A particle in a convex hexagon

The vertices are A(0, 0), B(7, 0), C(8, 1), D(6, 3), E(1, 3) and F(0, 2). Bound the lowest eigenvalue λ of the continuum −∇² with hard walls.

Bounds are rounded outwards (lower ones down, upper ones up), and mean energies are rounded up. Gaps and errors come from the printed bounds.

Each side has a linear function d that vanishes on it, and a point's distance from it is d/|∇d|.

side | function | length | value at (7/2, 3/2) | length/distance
AB | d₁ = y | 7 | 3/2 | 14/3
BC | d₂ = y + 7 − x | √2 | 5 | 2/5
CD | d₃ = 9 − x − y | 2√2 | 4 | 1
DE | d₄ = 3 − y | 5 | 3/2 | 10/3
EF | d₅ = x + 2 − y | √2 | 4 | 1/2
FA | d₆ = x | 2 | 7/2 | 4/7

The area is S = 21, the perimeter P = 19.657, and the last column adds up to Q = 10.471. As d₁ + d₄ = 3, the inradius is R ≤ 3/(1 + 1) ≤ 1.500. With j = 2.4048255… the first zero of J₀, the classical inequalities for convex regions give:

name | inequality | bound
Hersch | λ ≥ (π/2R)² | 1.096
Makai | λ ≥ (πP/4S)² | 0.5404
Faber–Krahn | λ ≥ πj²/S | 0.8651
Pólya–Szegő | λ ≤ j²Q/2S | 1.442
Pólya | λ ≤ (πP/2S)² | 2.162

Next, |∇ψ|² = (∂yψ)² + (∂xψ)². The longest chords in these directions are 3×(0, 1) (between E and (1, 0)) and 8×(1, 0) (between C and (0, 1)). On a chord t×v, the squared derivative along v costs at least π²/t², so λ ≥ π²(1/9 + 1/64) ≥ 1.250.

Barta's bound is the infimum of −∇²φ/φ for a positive φ. With φ = d₁ d₃^0.1 d₄^0.9 d₅^0.1 d₆^0.5 that ratio is

0.18/d₃² + 0.09/d₄² + 0.18/d₅² + 0.25/d₆² + 0.2/(d₁d₃) + 1.8/(d₁d₄) + 0.2/(d₁d₅) − 0.18/(d₃d₄) + 0.1/(d₃d₆) − 0.18/(d₄d₅) − 0.1/(d₅d₆).

Exact Bernstein coefficients on 12 triangles show it to be at least 0.885. At (4, 1.5), where d = (1.5, 4.5, 3.5, 1.5, 4.5, 4), it is 0.8876. This bound is below Hersch's.

Crouzeix–Raviart elements prove λ₂ ≥ 1.89, so Temple's bound is mean − variance/(1.89 − mean). The trial states are d₁d₂d₃d₄d₅d₆ times a polynomial. The mean energy and variance below belong to the polynomial that is best for Temple, and Rayleigh's upper bound has its own.

degree | terms | mean | variance | Temple | Rayleigh | gap/Rayleigh | time
0 | 1 | 1.428 | 0.739 | no bound | 1.428 | – | 6 ms
1 | 3 | 1.330 | 0.2292 | 0.920 | 1.327 | 31% | 7 ms
2 | 6 | 1.328 | 0.160 | 1.043 | 1.317 | 21% | 9 ms
4 | 15 | 1.3314 | 0.122 | 1.112 | 1.308 | 15% | 10 ms
6 | 28 | 1.324 | 0.0923 | 1.160 | 1.306 | 11% | 20 ms
8 | 45 | 1.3182 | 0.0740 | 1.188 | 1.30480 | 9.0% | 40 ms

Lehmann–Goerisch with 566 quintic finite-element functions gives 1.304287 ≤ λ ≤ 1.304291. Measured from the latter, Temple's error at degree 8 is about 230 times Rayleigh's. At F, with 135.0°, ψ grows as r^1.33, but these polynomials as r².